A relativistic kinetic energy with a quadratic-plus-quartic potential in three dimensions

(a) A particle in three dimensions has H = √(p² + M²) + V with M = 2 and V = 4r⁴ + r²/4 (ħ = c = 1). Enclose its lowest energy E₀.
(b) As in (a), with V = 4r⁴ + 4r².
(c) As in (a), with V = 4r⁴ + 9r².

Bounds are rounded outwards (lower ones down, upper ones up), and Kato's constant is rounded down. Gaps and percentages come from the rounded numbers as printed.

(a) As e^(−t|p|) preserves positivity, Barta's |p| ≥ (|p|φ)/φ holds for φ > 0. On the Poisson kernel b(b² + r²)^(−2), and on its integral over b, |p| acts as −∂/∂b. By Cauchy–Schwarz, √(p² + M²) ≥ k|p| + M√(1 − k²) for 0 ≤ k ≤ 1.

Kato's inequality has the constant 2/π > 5/8 here, so |p| ≥ (5/8)/r. With k = 3/5 and U = V + (3/5)((5/8)/r),
  r(U − 1) = 4r⁵ + r³/4 − r + 3/8 = (r − 1/2)²(4r³ + 4r² + 13r/4 + 23/32) + (49/32)(r − 5/14)² ≥ 0
so E₀ ≥ 1 + 8/5 = 13/5 = 2.6.

φ = (1/4 + r²)^(−1) gives |p| ≥ 1/(1/4 + r²). With k = 3/5 and U = V + (3/5)(1/(1/4 + r²)),
  (4r² + 1)(U − 3/2) = 16r⁶ + 5r⁴ − 23r²/4 + 9/10 = (r² − 1/4)²(16r² + 12) + (r² − 3/8)² + 3/320 ≥ 0
so E₀ ≥ 3/2 + 8/5 = 31/10 = 3.1.

φ = (9/16 + r²)^(−2) gives |p| ≥ (9/4 − 4r²/3)/(9/16 + r²). With k = 4/5 and U = V + (4/5)((9/4 − 4r²/3)/(9/16 + r²)),
  (16r² + 9)(U − 21/10) = 64r⁶ + 40r⁴ − 581r²/12 + 99/10 = 64r²(r² − 3/8)² + 88(r² − 1/3)² + 5r²/4 + 11/90 ≥ 0
so E₀ ≥ 21/10 + 6/5 = 33/10 = 3.3.

Upper bound. The state ψ = e^(−a²r²/2) has ⟨H⟩ ≤ √(3a²/2 + 4) + 15/a⁴ + 3/(8a²), by concavity of the root. That is least near a = 2.30, and a = 7/3 gives E₀ ≤ √438/6 + 1215/2401 + 27/392 < 4.07.

So 3.30 ≤ E₀ ≤ 4.07, a gap of 40% of the height above M + min V (1.94). Numerically (uncertified) E₀ ≈ 3.941. On the same scale the lower bounds 2.60, 3.10 and 3.30 miss it by 69%, 43% and 33%, and the upper by 6.6%.

(b) Kato's inequality has the constant 2/π > 5/8 here, so |p| ≥ (5/8)/r. With k = 3/5 and U = V + (3/5)((5/8)/r),
  r(U − 128/81) = 4r⁵ + 4r³ − 128r/81 + 3/8 = (r − 1/3)²(4r³ + 8r²/3 + 16r/3 + 88/27) + 25/1944 ≥ 0
so E₀ ≥ 128/81 + 8/5 = 1288/405 > 3.18.

φ = (1/4 + r²)^(−1) gives |p| ≥ 1/(1/4 + r²). With k = 4/5 and U = V + (4/5)(1/(1/4 + r²)),
  (4r² + 1)(U − 43/16) = 16r⁶ + 20r⁴ − 27r²/4 + 41/80 = (r² − 1/8)²(16r² + 4) + 20(r² − 3/20)² ≥ 0
so E₀ ≥ 43/16 + 6/5 = 311/80 > 3.88.

φ = (4/9 + r²)^(−2) gives |p| ≥ (2 − 3r²/2)/(4/9 + r²). With k = 4/5 and U = V + (4/5)((2 − 3r²/2)/(4/9 + r²)),
  (9r² + 4)(U − 61/20) = 36r⁶ + 52r⁴ − 89r²/4 + 11/5 = 36r²(r² − 1/4)² + 70(r² − 7/40)² + 9/160 ≥ 0
so E₀ ≥ 61/20 + 6/5 = 17/4 = 4.25.

Upper bound. The state ψ = e^(−a²r²/2) has ⟨H⟩ ≤ √(3a²/2 + 4) + 15/a⁴ + 6/a², by concavity of the root. That is least near a = 2.69, and a = 8/3 gives E₀ ≤ 2√33/3 + 1215/4096 + 27/32 < 4.98.

So 4.25 ≤ E₀ ≤ 4.98, a gap of 26% of the height above M + min V (2.82). Numerically (uncertified) E₀ ≈ 4.819. On the same scale the lower bounds 3.18, 3.88 and 4.25 miss it by 58%, 33% and 20%, and the upper by 5.7%.

(c) Kato's inequality has the constant 2/π > 5/8 here, so |p| ≥ (5/8)/r. With k = 4/5 and U = V + (4/5)((5/8)/r),
  r(U − 19/8) = 4r⁵ + 9r³ − 19r/8 + 1/2 = (r − 1/4)²(4r³ + 2r² + 39r/4 + 187/64) + (117/64)(r − 5/12)² ≥ 0
so E₀ ≥ 19/8 + 6/5 = 143/40 > 3.57.

φ = (1/9 + r²)^(−1) gives |p| ≥ (2/3)/(1/9 + r²). With k = 4/5 and U = V + (4/5)((2/3)/(1/9 + r²)),
  (9r² + 1)(U − 17/5) = 36r⁶ + 85r⁴ − 108r²/5 + 7/5 = (2916/35)(r² − 7/54)² + 36r⁶ + 59r⁴/35 ≥ 0
so E₀ ≥ 17/5 + 6/5 = 23/5 = 4.6.

φ = (1/4 + r²)^(−2) gives |p| ≥ (3/2 − 2r²)/(1/4 + r²). With k = 4/5 and U = V + (4/5)((3/2 − 2r²)/(1/4 + r²)),
  (4r² + 1)(U − 19/5) = 16r⁶ + 40r⁴ − 63r²/5 + 1 = (3969/100)(r² − 10/63)² + 16r⁶ + 31r⁴/100 ≥ 0
so E₀ ≥ 19/5 + 6/5 = 5.

Upper bound. The state ψ = e^(−a²r²/2) has ⟨H⟩ ≤ √(3a²/2 + 4) + 15/a⁴ + 27/(2a²), by concavity of the root. That is least near a = 3.13, and a = 3 gives E₀ ≤ √70/2 + 5/27 + 3/2 = 91/54 + √70/2 < 5.87.

So 5.00 ≤ E₀ ≤ 5.87, a gap of 24% of the height above M + min V (3.66). Numerically (uncertified) E₀ ≈ 5.659. On the same scale the lower bounds 3.57, 4.60 and 5.00 miss it by 57%, 29% and 18%, and the upper by 5.8%.